Lowest energy at 5 flux quanta per cell in an oblique lattice with plane group p1

A spinless charge in the infinite plane has H = (−i∇ − A)² + V, with

V = 0.3 C₁ + 0.3 C₂ − 0.2 C₃
C₁ = cos x
C₂ = sin y
C₃ = cos(x + y)

The coordinates are the phases bᵢ·r of the cell's reciprocal basis, so ∇² = ∂x² + 0.5∂x∂y + 1.5∂y², with energies in units of ħ²b₁²/2m. Reciprocal vectors G = (h, j) have integer entries, and |G|² = h² + 0.5hj + 1.5j². Lengths are in units of 1/b₁. The field B = curl A is uniform, and B times the cell's area is 2π × 5. Bound the bottom E₀ of the spectrum.

Bounds are rounded outwards (lower ones down, upper ones up) unless marked ≈, and the factors exp(−X/2) and √(1 − exp(−X)) below are rounded up. Percentages come from the printed numbers.

The cell's area is 4π²/√1.4375, so B ≈ 0.9541004, and without V the Landau levels are (2n + 1)B. Term by term V ≥ −(0.3×1 + 0.3×1 + 0.2×1) = −0.8, and subdividing the cell proves V ≥ v = −0.698. Hence E₀ ≥ B + v ≥ 0.256. By the diamagnetic inequality, E₀ is also at least its value with no field, which plane waves put above −0.081. To mix the two, let K = (−i∇ − A)² ≥ B and write H = 0.8K + (0.2K + V). The bracket is at least the bottom of −0.2∇² + V, which plane waves put above −0.293. So E₀ ≥ 0.8B − 0.293 ≥ 0.470, better than either.

Let P project on the lowest Landau level. It turns a wave exp(iG·r) into exp(−X/2) times a unitary, with X = |G|²/2B. These are the waves of V and V²:

wave | G² | sum of coefficients' sizes ≤ | X | exp(−X/2) ≤
C₁ | 1 | 1 | 0.5241 | 0.770
C₂ | 1.5 | 1 | 0.78608 | 0.676
C₃ | 3 | 1 | 1.572 | 0.456
C₄ = sin x | 1 | 1 | 0.524 | 0.770
C₅ = cos y | 1.5 | 1 | 0.786 | 0.676
C₆ = sin(x − y) | 2 | 1 | 1.048 | 0.593
C₇ = sin(x + y) | 3 | 1 | 1.572 | 0.456
C₈ = cos 2x | 4 | 1 | 2.096 | 0.351
C₉ = cos 2y | 6 | 1 | 3.144 | 0.208
C₁₀ = cos(2x + y) | 6.5 | 1 | 3.406 | 0.183
C₁₁ = sin(x + 2y) | 8 | 1 | 4.192 | 0.123
C₁₂ = cos(2x + 2y) | 12 | 1 | 6.29 | 0.044

So ‖PVP‖ ≤ 0.3×0.77 + 0.3×0.676 + 0.2×0.456 = 0.525. Each wave leaks out of the level with amplitude √(1 − exp(−X)), so the squared coupling to higher levels is at most (0.3×0.639 + 0.3×0.738 + 0.2×0.891)² ≤ 0.350. It's also at most ‖PV²P‖, and
V² = 0.11 + 0.06 C₄ − 0.06 C₅ − 0.09 C₆ + 0.09 C₇ + 0.045 C₈ − 0.045 C₉ − 0.06 C₁₀ − 0.06 C₁₁ + 0.02 C₁₂
makes that at most 0.11 + 0.06×0.77 + 0.06×0.676 + 0.09×0.593 + 0.09×0.456 + 0.045×0.351 + 0.045×0.208 + 0.06×0.183 + 0.06×0.123 + 0.02×0.044 ≤ 0.336. The two blocks of H are at least B − 0.525 ≥ 0.4291 and 3B + v ≥ 2.1643. The 2×2 matrix with that diagonal and squared coupling 0.336 gives E₀ ≥ 0.253, which is no improvement. From above, the level's Gaussian state damps each wave by exp(−X). Centred at (1, 4/3)π, where C₁ ≈ −1.000, C₂ ≈ −0.866 and C₃ ≈ 0.500, it gives E₀ ≤ 0.638.

The unitaries for (1, 0) and (0, 1) commute up to exp(±2πi × 1/5), so they reduce to 5×5 clock and shift matrices, times phases exp(iθ₁) and exp(iθ₂). Now let P keep N levels. At each θ, Ritz's method gives an upper bound. Any E < (2N + 1)B + v is a lower one if no eigenvalue falls below it on subtracting [PV²P − (PVP)²]/[(2N + 1)B + v − E] (Schur). The best state's energy is stationary in θ, so a grid of half-spacing δ misses it by at most ½Σ|V(G)|(|h| + |j|)²δ² ≈ 0.700δ², an allowance that the lower bounds include.

N | (2N + 1)B + v | E₀ ≥ | E₀ ≤ | width/(B − E₀) | allowance for θ | time
1 | 2.16 | 0.572 | 0.617 | 12% | 0.00085 | 0.1 s
2 | 4.07 | 0.5883 | 0.5954 | 2.0% | 9.5×10⁻⁵ | 0.4 s
4 | 7.89 | 0.59002 | 0.59047 | 0.12% | 9.5×10⁻⁵ | 0.5 s
8 | 15.52 | 0.590077 | 0.590173 | 0.026% | 9.5×10⁻⁵ | 0.9 s

So 0.590077 ≤ E₀ ≤ 0.590173, and the lattice lowers the energy by between 0.363927 and 0.364024. The lowest level's upper bound alone finds 93% of the proved 0.363927. At other fields:

flux quanta | B | E₀ | B − E₀
0 | 0 | [−0.081, −0.080] | [0.080, 0.081]
3 | 0.5725 | [0.289, 0.290] | [0.282, 0.284]
5 | 0.9541004 | [0.590077, 0.590173] | [0.363927, 0.364024]
10 | 1.9082 | [1.423, 1.424] | [0.484, 0.486]